Frustration among ten commuting Pauli strings on five qubits

Each site has a spin ½ with Pauli matrices X, Y, Z, and a string is a product of these. Using the relations among its commuting terms, find the lowest eigenvalue E₀ of
  (a) H = −2Y₁X₂Y₃ − 3X₁Y₂Y₄ − 2Z₁Z₃X₄ + Y₁Z₄Y₅ − Z₂X₃Z₄ − 2Y₃Y₄X₅ − 3Y₁Y₂Z₃Z₄ − 2Z₁Z₂Y₃Y₄ − Z₁X₃Z₄X₅ − 2Z₂Z₃X₄X₅
  (b) H = −3Y₁Z₂Y₃ − 3Z₁Z₃Z₄ + 3X₁X₃Z₅ + 3Y₁X₄X₅ − 3Y₂Z₃X₅ + 3Y₃Y₄Y₅ + 5Z₁Y₂Z₄X₅ − 2Y₁Z₂Y₄Y₅ − 2Z₂Y₃X₄X₅ + 4X₂Z₃Z₄Y₅
  (c) H = −2Y₁Y₂X₄ − Z₁X₂X₅ + Y₁Y₃Z₅ + X₁Z₄Y₅ − 2X₂Y₃Z₄ − Y₂Z₃Y₅ − 2Z₂Y₄Z₅ − 2Y₁X₂Z₄Z₅ − 2Z₁Y₃Z₄X₅ + 2Y₂Y₃X₄Z₅
  (d) H = 2Y₁X₂X₃ + 2X₁Z₂Z₅ − 2Y₁Z₄Y₅ − 2Y₂Z₃Y₅ − 2X₂X₄X₅ − 2X₃Y₄Z₅ − 3X₁Z₂X₃Y₄ − 3Z₁Y₂X₃Z₅ − 3Z₁Z₃Y₄Y₅ − 2Y₂Y₃Y₄X₅

(a) Give each string the sign that H favours: g₁ = Y₁X₂Y₃, g₂ = X₁Y₂Y₄, g₃ = Z₁Z₃X₄, g₄ = −Y₁Z₄Y₅, g₅ = Z₂X₃Z₄, g₆ = Y₃Y₄X₅, g₇ = Y₁Y₂Z₃Z₄, g₈ = Z₁Z₂Y₃Y₄, g₉ = Z₁X₃Z₄X₅, g₁₀ = Z₂Z₃X₄X₅. With the projectors uₖ = (1 − gₖ)/2,
  H = −19 + 4u₁ + 6u₂ + 4u₃ + 2u₄ + 2u₅ + 4u₆ + 6u₇ + 4u₈ + 2u₉ + 4u₁₀.

Where a product is −1, at least one factor is −1. Among the frustrated products are
  g₁g₅g₇ = (−Y₁Y₂Z₃Z₄)(Y₁Y₂Z₃Z₄) = −1, so u₁ + u₅ + u₇ ≥ 1
  g₂g₃g₇ = (−Y₁Y₂Z₃Z₄)(Y₁Y₂Z₃Z₄) = −1, so u₂ + u₃ + u₇ ≥ 1
With weights 2 and 4 they add up to 2u₁ + 4u₂ + 4u₃ + 2u₅ + 6u₇ ≥ 6. No coefficient exceeds H's, so E₀ ≥ −19 + 6 = −13.

The strings g₁, g₂, g₃, g₄ and g₆ are independent, so some state has g₁ = g₂ = g₃ = g₄ = g₆ = 1. In it
  g₅ = g₁g₂g₃ = 1
  g₇ = −g₂g₃ = −1
  g₈ = g₁g₂ = 1
  g₉ = g₃g₆ = 1
  g₁₀ = g₁g₂g₃g₆ = 1
It pays for g₇, and has energy −19 + 6 = −13. The bounds meet, so E₀ = −13.

(b) Let g₁ = Y₁Z₂Y₃, g₂ = Z₁Z₃Z₄, g₃ = −X₁X₃Z₅, g₄ = −Y₁X₄X₅, g₅ = Y₂Z₃X₅, g₆ = −Y₃Y₄Y₅, g₇ = −Z₁Y₂Z₄X₅, g₈ = Y₁Z₂Y₄Y₅, g₉ = Z₂Y₃X₄X₅, g₁₀ = −X₂Z₃Z₄Y₅. Then
  H = −31 + 6u₁ + 6u₂ + 6u₃ + 6u₄ + 6u₅ + 6u₆ + 10u₇ + 4u₈ + 4u₉ + 8u₁₀.

Among the frustrated products are
  g₁g₄g₉ = (−Z₂Y₃X₄X₅)(Z₂Y₃X₄X₅) = −1, so u₁ + u₄ + u₉ ≥ 1
  g₁g₆g₈ = (−Y₁Z₂Y₄Y₅)(Y₁Z₂Y₄Y₅) = −1, so u₁ + u₆ + u₈ ≥ 1
  g₂g₅g₇ = (Z₁Y₂Z₄X₅)(−Z₁Y₂Z₄X₅) = −1, so u₂ + u₅ + u₇ ≥ 1
  g₃g₄g₇g₉g₁₀ = (−Z₁X₃X₄Y₅)(−Z₁Y₂Z₄X₅)(Z₂Y₃X₄X₅)(−X₂Z₃Z₄Y₅) = (−Y₂X₃Y₄Z₅)(Z₂Y₃X₄X₅)(−X₂Z₃Z₄Y₅) = (X₂Z₃Z₄Y₅)(−X₂Z₃Z₄Y₅) = −1, so u₃ + u₄ + u₇ + u₉ + u₁₀ ≥ 1
With weights 2, 4, 6 and 2 they add up to 6u₁ + 6u₂ + 2u₃ + 4u₄ + 6u₅ + 4u₆ + 8u₇ + 4u₈ + 4u₉ + 2u₁₀ ≥ 14, so E₀ ≥ −31 + 14 = −17.

The strings g₁, g₂, g₃, g₄ and g₅ are independent, so some state has g₁ = g₃ = g₄ = g₅ = 1, g₂ = −1. In it
  g₆ = −g₂g₃g₄ = 1
  g₇ = −g₂g₅ = 1
  g₈ = g₁g₂g₃g₄ = −1
  g₉ = −g₁g₄ = −1
  g₁₀ = −g₁g₂g₃g₅ = 1
It pays for g₂, g₈ and g₉, and has energy −31 + 6 + 4 + 4 = −17. The bounds meet, so E₀ = −17.

(c) Let g₁ = Y₁Y₂X₄, g₂ = Z₁X₂X₅, g₃ = −Y₁Y₃Z₅, g₄ = −X₁Z₄Y₅, g₅ = X₂Y₃Z₄, g₆ = Y₂Z₃Y₅, g₇ = Z₂Y₄Z₅, g₈ = Y₁X₂Z₄Z₅, g₉ = Z₁Y₃Z₄X₅, g₁₀ = −Y₂Y₃X₄Z₅. Then
  H = −16 + 4u₁ + 2u₂ + 2u₃ + 2u₄ + 4u₅ + 2u₆ + 4u₇ + 4u₈ + 4u₉ + 4u₁₀.

Among the frustrated products are
  g₁g₇g₈ = (−Y₁X₂Z₄Z₅)(Y₁X₂Z₄Z₅) = −1, so u₁ + u₇ + u₈ ≥ 1
  g₃g₄g₉ = (−Z₁Y₃Z₄X₅)(Z₁Y₃Z₄X₅) = −1, so u₃ + u₄ + u₉ ≥ 1
With weights 4 and 2 they add up to 4u₁ + 2u₃ + 2u₄ + 4u₇ + 4u₈ + 2u₉ ≥ 6, so E₀ ≥ −16 + 6 = −10.

The strings g₁, g₂, g₃, g₄ and g₆ are independent, so some state has g₁ = g₂ = g₃ = g₆ = 1, g₄ = −1. In it
  g₅ = −g₂g₃g₄ = 1
  g₇ = −g₁g₂g₄ = 1
  g₈ = g₂g₄ = −1
  g₉ = −g₃g₄ = 1
  g₁₀ = g₁g₃ = 1
It pays for g₄ and g₈, and has energy −16 + 2 + 4 = −10. The bounds meet, so E₀ = −10.

(d) Let g₁ = −Y₁X₂X₃, g₂ = −X₁Z₂Z₅, g₃ = Y₁Z₄Y₅, g₄ = Y₂Z₃Y₅, g₅ = X₂X₄X₅, g₆ = X₃Y₄Z₅, g₇ = X₁Z₂X₃Y₄, g₈ = Z₁Y₂X₃Z₅, g₉ = Z₁Z₃Y₄Y₅, g₁₀ = Y₂Y₃Y₄X₅. Then
  H = −23 + 4u₁ + 4u₂ + 4u₃ + 4u₄ + 4u₅ + 4u₆ + 6u₇ + 6u₈ + 6u₉ + 4u₁₀.

Among the frustrated products are
  g₂g₆g₇ = (−X₁Z₂X₃Y₄)(X₁Z₂X₃Y₄) = −1, so u₂ + u₆ + u₇ ≥ 1
  g₈g₉g₁₀ = (−Y₂Y₃Y₄X₅)(Y₂Y₃Y₄X₅) = −1, so u₈ + u₉ + u₁₀ ≥ 1
  g₃g₅g₇g₈ = (Y₁X₂Y₄Z₅)(X₁Z₂X₃Y₄)(Z₁Y₂X₃Z₅) = (−Z₁Y₂X₃Z₅)(Z₁Y₂X₃Z₅) = −1, so u₃ + u₅ + u₇ + u₈ ≥ 1
With weights 4, 4 and 2 they add up to 4u₂ + 2u₃ + 2u₅ + 4u₆ + 6u₇ + 6u₈ + 4u₉ + 4u₁₀ ≥ 10, so E₀ ≥ −23 + 10 = −13.

The strings g₁, g₂, g₃, g₄ and g₅ are independent, so some state has g₁ = g₂ = g₃ = g₄ = g₅ = 1. In it
  g₆ = −g₁g₃g₅ = −1
  g₇ = g₁g₂g₃g₅ = 1
  g₈ = −g₁g₂ = −1
  g₉ = g₂g₃g₄g₅ = 1
  g₁₀ = g₁g₃g₄g₅ = 1
It pays for g₆ and g₈, and has energy −23 + 4 + 6 = −13. The bounds meet, so E₀ = −13.